Closed-walk bounds for the Γ-matrix Kitaev model on a 3/8-depleted simple cubic lattice, K = (1, 3, 3, 3)

Spins 3/2, each with five anticommuting Hermitian matrices Γ that square to 1, sit on an infinite simple cubic lattice with 3/8 of its sites removed. Its 3D cell has five sites (A, B, C1, C2, D), and B(1,0,0) is B shifted by (1,0,0) cells. Each cell's eight bonds form four symmetry classes:
class 1, K₁ = 1: A–B, A–B(1,0,0) (making chains)
class 2, K₂ = 3: A–C1, A–C2 (making three-site paths)
class 3, K₃ = 3: C1–D, C2–D (making three-site paths)
class 4, K₄ = 3: B–C1(0,1,0), B–C2(0,0,1) (making three-site paths)
A site uses a different Γ for each of its bonds in H = Σ K ΓᵢΓⱼ. Bound the ground-state energy per site, e, without assuming a flux sector.

Bounds are rounded outwards (lower ones down, upper ones up), and any percentage after “over” down. Gaps come from the printed bounds.

Kitaev's mapping turns H into free Majorana fermions with conserved bond signs uᵢⱼ = −uⱼᵢ = ±1. For the best signs, e = −⟨|ε|⟩/2, averaged over the eigenvalues ε of Mᵢⱼ = iKuᵢⱼ. Row sums show |ε| ≤ 9. The moments μₙ = ⟨εⁿ⟩ count closed walks, and odd loops cancel against their reverses. Let w₁, w₂ be the mean product of iu around these loops, from −1 (π flux) to 1:
w₁: A–C1–D–C2, one square a cell
w₂: A–B–C1(0,1,0)–A(0,1,0)–B(1,1,0)–A(1,1,0)–C1(1,1,0)–B(1,0,0), two octagons a cell
With ΣK² = 20 at A, 20 at B, 27 at C1 and 18 at D,
  μ₂ = 112/5
  μ₄ = 4188/5 + (648/5)w₁
  μ₆ = 35648 + (54432/5)w₁
  μ₈ = 8156444/5 + (3541968/5)w₁ + (2592/5)w₂

Cauchy–Schwarz gives e ≥ −√μ₂/2 ≥ −2.3665. An even polynomial that touches t = |ε| from above at 3 and 6 uses more:
  32076 + 6075t² − 108t⁴ + t⁶ − 26244t = (t − 3)²(t − 6)²(99 + 18t + t²) ≥ 0.
Averaging gives 26244⟨|ε|⟩ ≤ 566716/5 − (15552/5)w₁, which is at most 582268/5, at w₁ = −1. So e ≥ −145567/65610 > −2.2187.

For a trial sector, take u = 1 along each bond as listed, but −1 on A–C1 and A(0,0,1)–C2(0,0,1), repeated by (1,1,−1), (1,0,1) and (0,1,0). Then w₁ = −1 and w₂ = −1, and this sector has μ₄ = 708 and μ₆ = 123808/5. Hölder's inequality gives e ≤ −√(μ₂³/μ₄)/2 ≤ −1.9921, and polynomials under |ε| of degree 8, 12, 16 and 32 give −2.0919, −2.0995, −2.1236 and −2.1374. An uncertified band sum is −2.1390.

Any even polynomial above |ε| on [0, 9] bounds e from below once every loop is given its worst flux. A linear program picks one of each degree, and Sturm's theorem checks it. The last two columns describe the uncertified optimum, and like the gap they use the loop relations.
degree | loop types | e ≥ | with loop relations | relative gap to −2.1374 | touches at t | w₁, w₂
2 | 0 | −2.3665 | −2.3665 | 11% | 4.7 | –
4 | 1 | −2.3045 | −2.3045 | 7.8% | 4.3, 9.0 | −1
6 | 1 | −2.2172 | −2.2172 | 3.7% | 2.7, 6.0 | −1
8 | 2 | −2.2064 | −2.2064 | 3.2% | 2.4, 5.8, 9.0 | −1, −1
10 | 5 | −2.1746 | −2.1638 | 1.2% | 1.3, 4.7, 6.5 | −0.96, 1
12 | 20 | −2.1746 | −2.1558 | 0.86% | 1.0, 4.5, 6.4, 9.0 | −0.98, 0.96
14 | 41 | −2.1709 | −2.1438 | 0.30% | 0.7, 4.3, 6.0, 6.7 | −0.98, −0.97
16 | 137 | −2.1661 | −2.1430 | 0.26% | 0.7, 4.2, 5.8, 6.5, 9.0 | −1, −1
The 4716 loop relations at degree 16 are among the linear inequalities that follow when two loops' signs fix that of a third.

The best lower bound is the table's entry for degree 16 with loop relations, from a separate polynomial that isn't printed. So −2.1430 ≤ e ≤ −2.1374. At degree 16 with the loop relations, w₁ ≥ −0.85 would force e ≥ −2.1370, so over 92% of those squares have π flux. The 0.0056 between the bounds is too wide for this energy argument to fix the sign of w₂.